The N4–N5 spin correlation in 1,2,4,5-tetrazine from density matrices under an energy cap

1,2,4,5-Tetrazine, C₂H₂N₄, is the planar ring N–N–CH–N–N–CH, numbered 1 to 6 in that order. The ring atoms lie on a circle in the yz plane, with z pointing from its centre to the middle of N1–N2 and numbers increasing from +z towards +y, and outside bonds are radial. Its bonds, and their symmetric copies, are N1–N2 = 1.31, N2–C3 = 1.33 and C–H = 1.09 Å. Ĥ is the Coulomb Hamiltonian of 6 π electrons (36 more are frozen) in 6 orbitals: π₁² π₂² π₃² of Hartree–Fock (RHF) in cc-pVDZ, and the 3 virtual π combinations closest to the STO-3G space. Its rounded integrals define a finite-basis problem, not the continuum one. Energies are in mEh, with totals counted from E(RHF) = −294.611 Eh. The Fock levels are π₁ −645, π₂ −489, π₃ −436 (31% each on C3 and C6), π₄ 112, π₅ 164 (35% each on C3 and C6) and π₆ 373 (19% each on C3 and C6). Percentages are uncertified weights of orbitals on atoms and, below, of vectors in excitations i → a of the RHF determinant (only the largest are listed).

ψ is the lowest of 52 ¹Ag states (in D₂h), and A is the N4–N5 spin correlation, the scalar product of the π spins on the two atoms, averaged over its D₂h images. Operators are projected on these states. Atomic orbitals are the valence STO-3G functions, projected on the active orbitals and Löwdin-orthogonalized. Enclose ⟨A⟩ in ψ by semidefinite programs over the 117 elements of the one- and two-electron density matrices, given the electron number N, the spin S and an upper bound U on the energy. Bounds are rounded outwards. Widths are taken from the printed bounds; other table entries, intermediate steps and diagnostics use unrounded values.

On the ¹Ag states, verified factorizations give A₋ = −0.75 ≤ A ≤ A₊ = 0.25. Every state has ⟨O†O⟩ ≥ 0 for O ~ aa (D), a†a† (Q) and a†a (G), and ⟨O†O + OO†⟩ ≥ 0 for aaa (T1) and a†aa (T2). For O ~ a†a that keep its spin and spatial symmetry, the eigenstate ψ also obeys 2 Brillouin equations ⟨[Ĥ, O]⟩ = 0 (B) and, being the lowest, stability, ⟨[O†, [Ĥ, O]]⟩ ≥ 0 (St). So ⟨A⟩ lies between the extremes of A over all density matrices that pass these tests and have ⟨Ĥ⟩ ≤ U; no gap is needed. With U = −89.08, from full CI, verified dual solutions give these intervals, whose widths are in units of 0.0893, the distance from RHF's −0.1659 to the uncertified true −0.2552:
conditions | largest block | seconds | energy ≥ | ⟨A⟩ | width
D and occupations ≤ 2 | 8 | 0.19 | −1239 | [−2.13, 0.82] | 33
DQ | 8 | 0.22 | −430 | [−0.88, 0.27] | 13
DQG | 10 | 0.37 | −104 | [−0.35, −0.16] | 2.1
DQG + B | 10 | 0.34 | −104 | [−0.35, −0.17] | 2.0
DQG + T1 + T2 | 56 | 2.7 | −89.62 | [−0.273, −0.239] | 0.38
DQG + T1 + T2 + B | 56 | 2.6 | −89.62 | [−0.272, −0.240] | 0.36

B removes 5.3% of the DQG width. It cannot raise the energy bound, since the relaxed set is closed under orbital rotations. T1 and T2 take the distance from that bound to U from 14.92 to 0.54, for which a square-root law predicts a width of 0.19×√(0.54/14.92) ≈ 0.036; it is 0.034. Keeping occupations between 0 and 2, DQG + B gives [−0.36, −0.15] without D, [−0.36, −0.16] without Q and [−0.87, 0.27] without G.

On states of this N and S, with the squares O†O sorted by O's spin, the DQG certificates read, with rounded multipliers, A + 0.35 ⪰ 0.00291(U − Ĥ) + squares, whose mean in ψ includes 42% from triplet G, 28% from singlet G and 14% from singlet D; and −0.16 − A ⪰ 0.00351(U − Ĥ) + squares, whose mean in ψ includes 39% from triplet G, 26% from singlet G and 13% from singlet D. DQG's extreme one-electron density matrices (uncertified) differ most in:
element | at the minimum | in ψ | at the maximum
π₃–π₆ | −0.100 | 0.001 | 0.113
π₁–π₅ | −0.076 | 0.015 | 0.122
π₄ | 0.179 | 0.116 | 0.115
π₂ | 1.832 | 1.889 | 1.896
The minimum has |⟨[Ĥ, O]⟩| = 82 for the rotation of π₃ into π₆, and a violated doublet T2 condition, led by a†(π₃) a(π₁) a(π₄). The maximum has |⟨[Ĥ, O]⟩| = 71 for the rotation of π₃ into π₆, and a violated doublet T2 condition, led by a†(π₅) a(π₅) a(π₂).

Looser caps give these intervals, beside the extremes over genuine states under the same cap:
cap U | all ¹Ag states (uncertified) | DQG | DQG + B | DQG + B + St
none | – | [A₋, A₊] | [A₋, A₊] | [A₋, A₊]
0 (RHF) | [−0.47, −0.05] | [−0.50, 0.00] | [−0.49, −0.01] | [−0.49, −0.01]
−82.6 (CISD) | [−0.31, −0.20] | [−0.37, −0.14] | [−0.36, −0.15] | [−0.36, −0.15]
−89.08 (full CI) | [−0.2567, −0.2537] | [−0.35, −0.16] | [−0.35, −0.17] | [−0.35, −0.17]

The RHF value, −0.1659, is first excluded by DQG + B, and DQG + T1 + T2 + B proves that correlation in this space lowers ⟨A⟩ by 0.074 to 0.107. ⟨A⟩ is negative, as DQG is the first to prove.